Barta bounds for the 3dπ level of AlN¹⁹⁺ at R = 1.5

An electron in ℝ³ has H = −½Δ − 13/r_A − 7/r_B in atomic units, with A and B fixed 1.5 apart. With ξ = (r_A+r_B)/1.5 and η = (r_B−r_A)/1.5, 3dπ is ρe^(iφ)f(ξ)g(η), in cylindrical ρ and φ, where f has no node and g has one node. We enclose its energy E without any integral.

Bounds are rounded outwards (lower ones down, upper ones up). Gaps come from the printed bounds.

For E = −(8/9)p², 2r_Ar_B(H−E) acts on fg as the sum of
X = −(ξ²−1)∂² − 4ξ∂ + p²(ξ²−1) − 30ξ and Y = −(1−η²)∂² + 4η∂ + p²(1−η²) − 9η.
X's lowest eigenvalue α and Y's second β grow with p and cancel at 3dπ, so α + β ≥ 0 at some p proves E ≥ −(8/9)p². Barta's inequality, applied between the nodes, keeps them within the ranges of Xf/f and Yg/g for trial functions with the right numbers of nodes. These ratios have poles unless Xf and Yg vanish at the nodes.

From below, take p = 4.22, t = (ξ−1)/(ξ+1) in [0,1), and f = (ξ+1)^(1.555) e^(−4.22ξ)h(t). Then Xf/f has the term (8.44×3.555 − 30)ξ ≥ 0.0042, and the rest is −16.2342 − 3.9730t − [t(1−t)²h″ + (2 − 15.77t − 3.11t²)h′]/h. Put h = exp(∫v dt) with v = 0.241. That makes the rest
−16.7162 − 0.2305t + 0.8657t² − 0.0581t³,
whose turning and end values are −16.7162 at t = 0, −16.7317 at 0.13 and −16.1391 at 1. Adding the ξ term's 0.0042, α ≥ −16.728.
Put g = (η−0.713)exp(∫v dη) with v = ℓ + (η−0.713)(1.874 − 1.225η − 0.41η²), where ℓ ≈ 2.9005 has the least degree that makes Yg vanish at 0.713. Then Yg/g = 17.8084 − 9η − 17.8084η² − (1−η²)(5.1947 + 6.7307η + 3.4002η² − 6.4077η³ − 1.3830η⁴ + 0.7648η⁵ + 0.1681η⁶) + 4η(1.5644 + 2.7474η − 0.9327η² − 0.41η³) − (−4.3882 − 8.2511η − 4.568η² + 2.45η³ + 0.82η⁴), the last bracket coming from differentiating the factor (η−0.713). That is
17.0019 − 1.2221η − 0.4562η² + 6.9577η³ + 2.3232η⁴ − 7.1725η⁵ − 1.5511η⁶ + 0.7648η⁷ + 0.1681η⁸,
whose turning and end values are 18.1579 at η = −1, 16.7746 at −0.70, 17.1859 at −0.25, 16.7771 at 0.27, 17.6781 at 0.80 and 16.8139 at 1. So β ≥ 16.774, α + β ≥ 0.046, and E ≥ −(8/9)(4.22)² ≥ −15.83. Here and below, coefficients are shown rounded, but each step and value uses the exact ones.

From above, take p = 4.15, and f = (ξ+1)^(1.61) e^(−4.15ξ)h(t). Then Xf/f has the term (8.3×3.61 − 30)ξ ≤ −0.037, and the rest is −16.583 − 4.202t − [t(1−t)²h″ + (2 − 15.38t − 3.22t²)h′]/h. Put h = exp(∫v dt) with v = 0.2. That makes the rest
−16.983 − 1.166t + 0.724t² − 0.04t³,
whose turning and end values are −16.983 at t = 0, −17.476 at 0.87 and −17.465 at 1. Adding the ξ term's −0.037, α ≤ −17.02.
Put g = (η−0.7)exp(∫v dη) with v = ℓ + (η−0.7)(1.7 − 1.1η − 0.4η²), where ℓ ≈ 2.745 has the least degree that makes Yg vanish at 0.7. Then Yg/g = 17.223 − 9η − 17.223η² − (1−η²)(4.888 + 6.042η + 2.351η² − 5.295η³ − 1.304η⁴ + 0.656η⁵ + 0.16η⁶) + 4η(1.555 + 2.47η − 0.82η² − 0.4η³) − (−4.443 − 7.690η − 4.2η² + 2.2η³ + 0.8η⁴)
= 16.777 − 1.132η − 0.605η² + 5.857η³ + 1.254η⁴ − 5.951η⁵ − 1.464η⁶ + 0.656η⁷ + 0.16η⁸,
whose turning and end values are 16.693 at η = −1, 16.265 at −0.81, 16.942 at −0.24, 16.536 at 0.31, 16.894 at 0.72 and 15.554 at 1. So β ≤ 16.95, α + β ≤ −0.07, and E ≤ −(8/9)(4.15)² ≤ −15.30.

At p = 4.22, α's floor −16.728 becomes −20.21 without the coefficient 0.241. At p = 4.22, β's floor 16.774 becomes 12.65 with the node 0.713 at 0.663, 15.38 with the node 0.713 at 0.763, 5.31 without the coefficient 1.874, 9.76 without the coefficient −1.225 and 16.49 without the coefficient −0.41. Without (ξ+1)^(1.555), Xf/f would fall like −13.12ξ and give no bound.

Tuning p, the nodes and the polynomials in the two exponents, of the listed degrees in t and η, gives these bounds on E. It starts from a fit to the finite-difference results below. The slack is how far the floors lie under α and β at the true p.
degrees | lower | upper | gap/(−E) | slack under α, β | time
0, 1 | −36.4 | −13.9 | 144% | 4, 11 | 50 ms
0, 2 | −18.6 | −14.7 | 25% | 4, 2 | 70 ms
1, 3 | −15.87 | −15.39 | 3.1% | 0.005, 0.3 | 0.1 s
1, 4 | −15.80 | −15.40 | 2.6% | 0.005, 0.2 | 0.1 s
2, 5 | −15.671 | −15.609 | 0.40% | 0.0007, 0.05 | 0.1 s
3, 7 | −15.650 | −15.635 | 0.096% | 2×10⁻⁶, 0.01 | 0.1 s
4, 9 | −15.6420 | −15.6384 | 0.023% | <10⁻⁶, 0.002 | 0.1 s

Finite differences, uncertified, give E ≈ −15.6405 and α = −β ≈ −16.88, with g vanishing at η ≈ 0.706.